An exciton in a dielectric quantum well

Both carriers lie in the midplane of a slab of width L = 0.5, with 3/2 times its surroundings' permittivity, so v = 1/r + 2Σ 0.2ⁿ/√(r² + 0.25n²) over n ≥ 1. In excitonic units the relative motion in the continuum plane has H = −½∇² + V, with V = −v. Enclose E, the lowest level with angular momentum m = 0.

Bounds are rounded outwards (lower ones down, upper ones up), and coefficients so as to lower each tangent and raise the parabola. Gaps and percentages come from the printed numbers.

Near 0, v ≈ 1/r + 0.8926, and far out v ≈ 1.5/r − (15/128)/r³. Since V ≥ −1.5/r, the Coulomb level with no nodes, n = 1/2, gives E ≥ −1.5²/(2·0.5²) = −9/2. V is convex in 1/r, so it lies above its tangent at r = 0.25, −0.658 − 1.037/r. Hence E ≥ −0.658 − 1.037²/(2·0.5²) ≥ −2.809. V is concave in r², so it lies below the parabola −2.595 + 1.327r² that touches at r = 0.78. Its frequency is ω = √2.654, so E ≤ −2.595 + ω ≤ −0.965.

The positive function ψ = (r + 0.9)^(0.288) exp(−2.32r) has
  Hψ/ψ = V − 2.6912 + 1/r + 0.82816/(r + 0.9) + 0.102528/(r + 0.9)².
Interval arithmetic shows that this exceeds −2.72 everywhere, so by Barta's theorem E does too.
Some values, each from the unrounded v:
r | r·v | V | tangent | parabola | Hψ/ψ
0.01 | 1.01 | −101 | −104 | −2.59 | −2.55
0.05 | 1.04 | −20.9 | −21.4 | −2.59 | −2.59
0.1 | 1.09 | −10.9 | −11.0 | −2.58 | −2.64
0.2 | 1.17 | −5.83 | −5.84 | −2.54 | −2.69
0.4 | 1.28 | −3.21 | −3.25 | −2.38 | −2.70
0.5 | 1.32 | −2.65 | −2.73 | −2.26 | −2.70
0.7 | 1.38 | −1.97 | −2.14 | −1.94 | −2.68
1 | 1.42 | −1.42 | −1.70 | −1.27 | −2.65
2 | 1.48 | −0.738 | −1.18 | 2.71 | −2.63

Temple's E ≥ ⟨H⟩ − variance/(ρ − ⟨H⟩) needs a floor ρ under all but one level of m = 0. The tangent at r = 1.6, with n = 3/2, gives −0.0376 − 1.404²/(2·1.5²) ≥ −0.4757. That is used as ρ. The trial φ = (1 + 0.5r)exp(−2.5r) has Hφ = (−1.75 − 1.5625r)exp(−2.5r) + (V + 1/r)φ, so ⟨H⟩ ≈ 2.183 − 4.862 = −2.679, the first term being kinetic, with variance 6.66e-4. Subtracting 6.66e-4/2.20 gives E ≥ −2.680.

Lehmann's and Ritz's bounds from (1 + (α − 2)r)exp(−αr), with a geometric sequence of α chosen afresh in each row. The moments (uncertified) are Ritz's, and the variance is that of the mixture with the highest Temple bound. Gaps are relative to the binding at the best upper bound.
functions | first α | ratio | ⟨r⟩ | ⟨v⟩ | variance | lower | upper | gap/binding | seconds, given the α
1 | 2.5 | – | 0.471 | 4.86 | 6.7e-4 | −2.67905 | −2.67874 | 1.2e-4 | 0.06
2 | 1.7 | 1.5 | 0.467 | 4.89 | 2.4e-4 | −2.67897 | −2.67885 | 4.5e-5 | 0.03
3 | 2 | 1.5 | 0.468 | 4.89 | 5.2e-5 | −2.678879 | −2.678862 | 6.3e-6 | 0.03
5 | 2 | 1.3 | 0.468 | 4.89 | 1.0e-6 | −2.67887280 | −2.67887256 | 9.0e-8 | 0.04

So −2.67887280 ≤ E ≤ −2.67887256. Half of the variance comes from r < 0.67 with one function, and from r < 1.6 with 5. Relative to the binding energy, the earlier lower bounds fall short of the best upper one by 68% (Coulomb), 4.9% (tangent) and 1.5% (Barta).

Some low levels:
m, level | tangent | parabola | lower | upper
0, 1 | −2.809 | −0.965 | −2.6789 | −2.6788
1, 1 | −0.4757 | −0.275 | −0.4582 | −0.4581
0, 2 | −0.4757 | −0.1243 | −0.4152 | −0.4151
2, 1 | −0.1788 | −0.1243 | −0.1774 | −0.1773
1, 2 | −0.1788 | −0.0699 | −0.1715 | −0.1714
0, 3 | −0.1788 | −0.0448 | −0.1611 | −0.1610
So 2p lies at least 0.0429 below 2s, with which 1/r makes it degenerate. The first two s levels' upper bounds give binding energies in the ratio 6.5, against 9 for 1/r.